Ising ring of five spins with a uniform cavity mode

With Pauli matrices X, Y, Z, and no cut-off on the quanta, whose energy is the unit,
H = h + a†a + gV(a + a†), g = 0.3,
h = Z₁ + Z₂ + Z₃ + Z₄ + Z₅ + Z₁Z₂ + Z₁Z₅ + Z₂Z₃ + Z₃Z₄ + Z₄Z₅,
V = X₁ + X₂ + X₃ + X₄ + X₅.
Enclose the lowest energy E.

Bounds, which may include a small safety margin, are rounded outwards (lower ones down, upper ones up). Gaps come from the printed numbers.

h has the lowest level −4.000. With |A|² = A†A, dropping |a + gV|² leaves h − 0.09V² ≥ −5.034, where
V² = 5 + 2(X₁X₂ + X₁X₃ + X₁X₄ + X₁X₅ + X₂X₃ + X₂X₄ + X₂X₅ + X₃X₄ + X₃X₅ + X₄X₅).
The bound ignores the commutators
C = [h, V] = 2i(Y₁ + Y₂ + Y₃ + Y₄ + Y₅) + 2i(Y₁Z₂ + Z₁Y₂ + Y₁Z₅ + Z₁Y₅ + Y₂Z₃ + Z₂Y₃ + Y₃Z₄ + Z₃Y₄ + Y₄Z₅ + Z₄Y₅),
D = [V, C] = −4(Z₁ + Z₂ + Z₃ + Z₄ + Z₅) + 8(Y₁Y₂ − Z₁Z₂ + Y₁Y₅ − Z₁Z₅ + Y₂Y₃ − Z₂Z₃ + Y₃Y₄ − Z₃Z₄ + Y₄Y₅ − Z₄Z₅),
C†C = 60 + 16(Z₁ + Z₂ + Z₃ + Z₄ + Z₅) + 8(X₁X₂ + Y₁Y₂ + Z₁Z₃ + Z₁Z₄ + X₁X₅ + Y₁Y₅ + X₂X₃ + Y₂Y₃ + Z₂Z₄ + Z₂Z₅ + X₃X₄ + Y₃Y₄ + Z₃Z₅ + X₄X₅ + Y₄Y₅) + 16(Y₁Y₃ + Y₁Y₄ + Y₂Y₄ + Y₂Y₅ + Y₃Y₅) + 8(Y₁Y₂Z₃ + Z₁Y₂Y₃ + Y₁Z₂Y₄ + Z₁Y₂Y₄ + Y₁Y₂Z₅ + Y₁Z₂Y₅ + Y₁Y₃Z₄ + Y₁Z₃Y₄ + Y₁Y₃Z₅ + Z₁Y₃Y₅ + Y₁Z₄Y₅ + Z₁Y₄Y₅ + Y₂Y₃Z₄ + Z₂Y₃Y₄ + Y₂Z₃Y₅ + Z₂Y₃Y₅ + Y₂Y₄Z₅ + Y₂Z₄Y₅ + Y₃Y₄Z₅ + Z₃Y₄Y₅) + 16(Y₁Z₂Y₃ + Z₁Y₂Y₅ + Y₁Y₄Z₅ + Y₂Z₃Y₄ + Y₃Z₄Y₅) + 8(Y₁Z₂Y₃Z₄ + Y₁Z₂Z₃Y₄ + Z₁Y₂Y₃Z₄ + Z₁Y₂Z₃Y₄ + Y₁Y₂Z₃Z₅ + Y₁Z₂Y₃Z₅ + Z₁Y₂Z₃Y₅ + Z₁Z₂Y₃Y₅ + Y₁Z₂Y₄Z₅ + Y₁Z₂Z₄Y₅ + Z₁Y₂Y₄Z₅ + Z₁Y₂Z₄Y₅ + Y₁Y₃Z₄Z₅ + Y₁Z₃Y₄Z₅ + Z₁Y₃Z₄Y₅ + Z₁Z₃Y₄Y₅ + Y₂Z₃Y₄Z₅ + Y₂Z₃Z₄Y₅ + Z₂Y₃Y₄Z₅ + Z₂Y₃Z₄Y₅).

Eigenstates have ⟨[H, Va]⟩ = ⟨(C − V)a − gV²⟩ = 0. Adding cg times this and its adjoint turns the square into |a + g(1 − c)V − gcC|², and leaves h − g²[(1 + c²)V² − c(1 − c)D + c²C†C]. Its lowest level, a lower bound on E for any c, is at least −4.735 at c = 0.1, −4.662 at 0.15, −4.639 at 0.2, −4.666 at 0.25 and −4.766 at 0.3 (near the best of eleven values tried, 10 ms in all). For c = 0.2 the operator is
h − 0.0936V² + 0.0144D − 0.0036C†C.

The adiabatic bound works with the coordinate q = (a + a†)/2 instead. The zero-point energy of an oscillator of frequency κ gives a†a ≥ (1 − κ²)q² − (1 − κ)/2, and what is left can be minimized at each q. The lowest level of h + 0.6qV is concave in q, so it lies above its chords, and its slope is at most 3 in size. At q = 0, ±0.25, …, ±1.75 it is at least −4.001, −4.092, −4.35, −4.734, −5.206, −5.741, −6.319, −6.928. With κ = 0.2 the worst piece is −3.066 − 2.14q + 0.96q² − 0.4, at q ≈ 1.115, so E ≥ −4.659. A finer and wider grid gives −4.653 at κ = 0.2, and a coherent state at q = 1 gives E ≤ −4.205.

Ritz gives −4.249 with 1 quantum, −4.344 with 2, −4.412 with 4 and −4.424903 with 8. From below, E ≥ x if every 32×32 pivot Fₙ = h + n − x − (n + 1)g²VFₙ₊₁⁻¹V is positive, where a completed square shows Fₙ ≥ n/2 for large n. With that and Ritz at 22 quanta, E is in [−4.4249556, −4.4249555] (70 ms). Relative to the shift from h's level (≈ 0.425) the gaps are 143% (square), 50% (commutator) and 54% (adiabatic).

uncertified means | h | V² | D | C†C
lowest level at c = 0 | −3.77 | 14.05 | 44.77 | 54.31
at c = 0.2 | −3.73 | 14.42 | 43.90 | 52.41
Ritz state, with ⟨a†a⟩ ≈ 0.56 | −3.46 | 13.86 | 39.19 | 74.55

As g varies, with the lower bounds on the left:
g | square | commutator (c) | adiabatic (κ) | E | coherent state
0.075 | −4.052 | −4.029 (0.2) | −4.026 (0.95) | [−4.017, −4.016] | −3.999
0.15 | −4.216 | −4.122 (0.2) | −4.103 (0.8) | [−4.070, −4.069] | −3.999
0.225 | −4.525 | −4.304 (0.2) | −4.267 (0.5) | [−4.180, −4.179] | −3.999
0.3 | −5.034 | −4.639 (0.2) | −4.653 (0.2) | [−4.425, −4.424] | −4.205
0.45 | −6.924 | −6.437 (0.1) | −6.717 (0.05) | [−6.263, −6.262] | −6.229
0.6 | −10.223 | −9.902 (0.05) | −10.270 (0.05) | [−9.786, −9.785] | −9.772